Contact forces on a line: energy bounds for AABB and AAABB with masses 2 : 3

Particles on a continuous line, at zero total momentum, have H = Σpᵢ²/2mᵢ − Σgᵢⱼ δ(xᵢ − xⱼ), with ħ = 1, masses m_A = 2 and m_B = 3, and couplings g_AA = 1, g_AB = 3 and g_BB = 2. Like particles are bosons. Bound the bottom E of the spectrum of AABB and AAABB, and test its stability.

Bounds given as decimals are rounded outwards (lower ones down, upper ones up), and decimal values of ε down. Percentages come from the printed numbers.

Pairs. If the kinetic energy is shared out as Σaᵢⱼpᵢⱼ², with pᵢⱼ conjugate to xᵢ − xⱼ, each attractive pair contributes at least −g²/4a. With μ the reduced mass, the naive a = 1/[2μ(N − 1)], for N particles, drops the pairs' overall motion, and Hall and Post's a = (mᵢ + mⱼ)/(2μΣm) does not. Their optimized version also mixes spectators' momenta into each pᵢⱼ (particles are numbered alphabetically). Percentages are gaps to the best upper bound, relative to its size.
For AABB, the attractive pairs AA, AB and BB get a = (1/6, 5/36, 1/9) and E ≥ −3/2 + 4 × (−81/5) − 9 = −753/10 (93%), or a = (1/5, 5/24, 1/5) and E ≥ −5/4 + 4 × (−54/5) − 5 = −989/20 (27%). With p₁₂ = (p₁ − p₂)/2, p₁₃ = (p₁ − p₃)/2 − (1/7)p₂ − (1/14)p₄ and p₃₄ = (p₃ − p₄)/2, the shares can be a = (0.1005, 0.2416, 0.1558), rounded down, and E ≥ −46.16 (18%).
For AAABB, the attractive pairs AA, AB and BB get a = (1/8, 5/48, 1/12) and E ≥ 3 × (−2) + 6 × (−108/5) − 12 = −738/5 (126%), or a = (1/6, 25/144, 1/6) and E ≥ 3 × (−3/2) + 6 × (−324/25) − 6 = −4413/50 (35%). With p₁₂ = (p₁ − p₂)/2, p₁₄ = (p₁ − p₄)/2 − (4/25)(p₂ + p₃) − (1/10)p₅ and p₄₅ = (p₄ − p₅)/2, the shares can be a = (0.084362, 0.21433, 0.12757), rounded down, and E ≥ −79.72 (22%).

Orderings. Cut space into the orderings of the particles, and split each contact's g into shares y and y′ for the two orderings that meet there. In one ordering, give the particles numbers u that step up by y from left to right. Completing the squares |∂ᵢΨ + 2mᵢuᵢΨ|², with Σmu shifted to 0, absorbs those shares and leaves the energy ε = −2[Σmu² − (Σmu)²/Σm], so E ≥ min ε. One choice is y = g/2. Another is Barta's, 2mᵢuᵢ = −∂ᵢ ln ψ for ψ = exp(−Σκᵢⱼ|xᵢ − xⱼ|) with κ = μg, and then ε is ψ's local energy. Mirror images are counted together.
For AABB, κ = 1 (AA), 18/5 (AB) and 3 (BB).
ordering | ε for y = g/2 | 2mu from ψ | its ε
AABB | −139/5 | −41/5, −31/5, 21/5, 51/5 | −467/10
ABAB | −279/5 | −41/5, −3, 1, 51/5 | −359/10
ABBA | −35 | −41/5, −3, 3, 41/5 | −1831/50
BAAB | −149/4 | −51/5, −1, 1, 51/5 | −1759/50
Halving is limited by ABAB, where u = (0, 3/2, 3, 9/2) and E ≥ −2[171/2 − 24²/10] = −279/5 (43%). Barta's choice is limited by AABB, and gives E ≥ −467/10 (20%).
For AAABB, κ = 1 (AA), 18/5 (AB) and 3 (BB).
ordering | ε for y = g/2 | 2mu from ψ | its ε
AAABB | −85/2 | −46/5, −36/5, −26/5, 39/5, 69/5 | −2069/25
AABAB | −503/6 | −46/5, −36/5, 3/5, 2, 69/5 | −1673/25
AABBA | −335/6 | −46/5, −36/5, 3/5, 33/5, 46/5 | −313/5
ABAAB | −1739/24 | −46/5, −33/5, 0, 2, 69/5 | −1529/25
ABABA | −99 | −46/5, −33/5, 0, 33/5, 46/5 | −1421/25
BAAAB | −50 | −69/5, −2, 0, 2, 69/5 | −1637/25
Halving is limited by ABABA, where u = (0, 3/2, 3, 9/2, 6) and E ≥ −2[315/2 − 36²/12] = −99 (51%). Barta's choice is limited by AAABB, and gives E ≥ −2069/25 (27%).

Best shares. Maximizing min ε, with y + y′ ≥ g at each contact, is a convex problem, whose solution is rounded here. The last column compares its multipliers with the orderings' probabilities in the best one-term trial state shown below, each rounded so that they add up to 1. For AABB:
ordering | y | ε | probability
AABB | 0.5, 1.976, 1 | −39.17 | 0.316 / 0.278
ABAB | 1.455, 1.024, 1.374 | −39.15 | 0.340 / 0.357
ABBA | 1.626, 1, 1.626 | −39.16 | 0.212 / 0.222
BAAB | 1.545, 0.5, 1.545 | −39.17 | 0.132 / 0.143
So E ≥ −39.17, and with six decimals in y, E ≥ −39.159 (0.20%, 0.05 s).
For AAABB:
ordering | y | ε | probability
AAABB | 0.5, 0.5, 2.178, 1 | −65.60 | 0.168 / 0.149
AABAB | 0.5, 1.661, 0.822, 1.536 | −65.59 | 0.194 / 0.186
AABBA | 0.5, 1.837, 1, 1.464 | −65.61 | 0.263 / 0.277
ABAAB | 1.198, 1.339, 0.5, 1.679 | −65.59 | 0.183 / 0.186
ABABA | 1.321, 1.163, 1.163, 1.321 | −65.60 | 0.128 / 0.139
BAAAB | 1.802, 0.5, 0.5, 1.802 | −65.60 | 0.064 / 0.063
So E ≥ −65.61, and with six decimals in y, E ≥ −65.60 (0.28%, 0.03 s).

Upper bounds. The state exp(−Σ c × gap between neighbours) is continuous if each rate c depends only on the two groups that the gap separates, and an ordering then has weight Π1/c, as does its mirror image.
For AABB, ψ has c = 41/5 (A|ABB), 51/5 (B|AAB), 72/5 (AA|BB) and 56/5 (AB|AB), and the weighted mean of its ε gives E ≤ −38.95. A sum of six such terms gives −39.079 (2.3 s).
For AAABB, ψ has c = 46/5 (A|AABB), 69/5 (B|AAAB), 82/5 (AA|ABB), 79/5 (AB|AAB) and 108/5 (BB|AAA), and the weighted mean of its ε gives E ≤ −65.21. Rates (9.4, 14, 16, 16, 20) give −65.28, and a sum of six such terms gives −65.42 (5.0 s).

Result. The same method bounds the fragments, whose energies are the break-up thresholds. For AABB, −39.159 ≤ E ≤ −39.079. The thresholds obey E(ABB) ≥ −18.364, E(AAB) ≥ −13.531, E(AB) + E(AB) ≥ −10.800 and E(BB) + E(AA) ≥ −3.500, so AABB is stable by at least 20. For AAABB, −65.60 ≤ E ≤ −65.42. The thresholds obey E(AABB) ≥ −39.16, E(AAAB) ≥ −24.85, E(AAB) + E(AB) ≥ −18.94 and E(ABB) + E(AA) ≥ −18.87, and the rest are no lower than the last, so AAABB is stable by at least 26.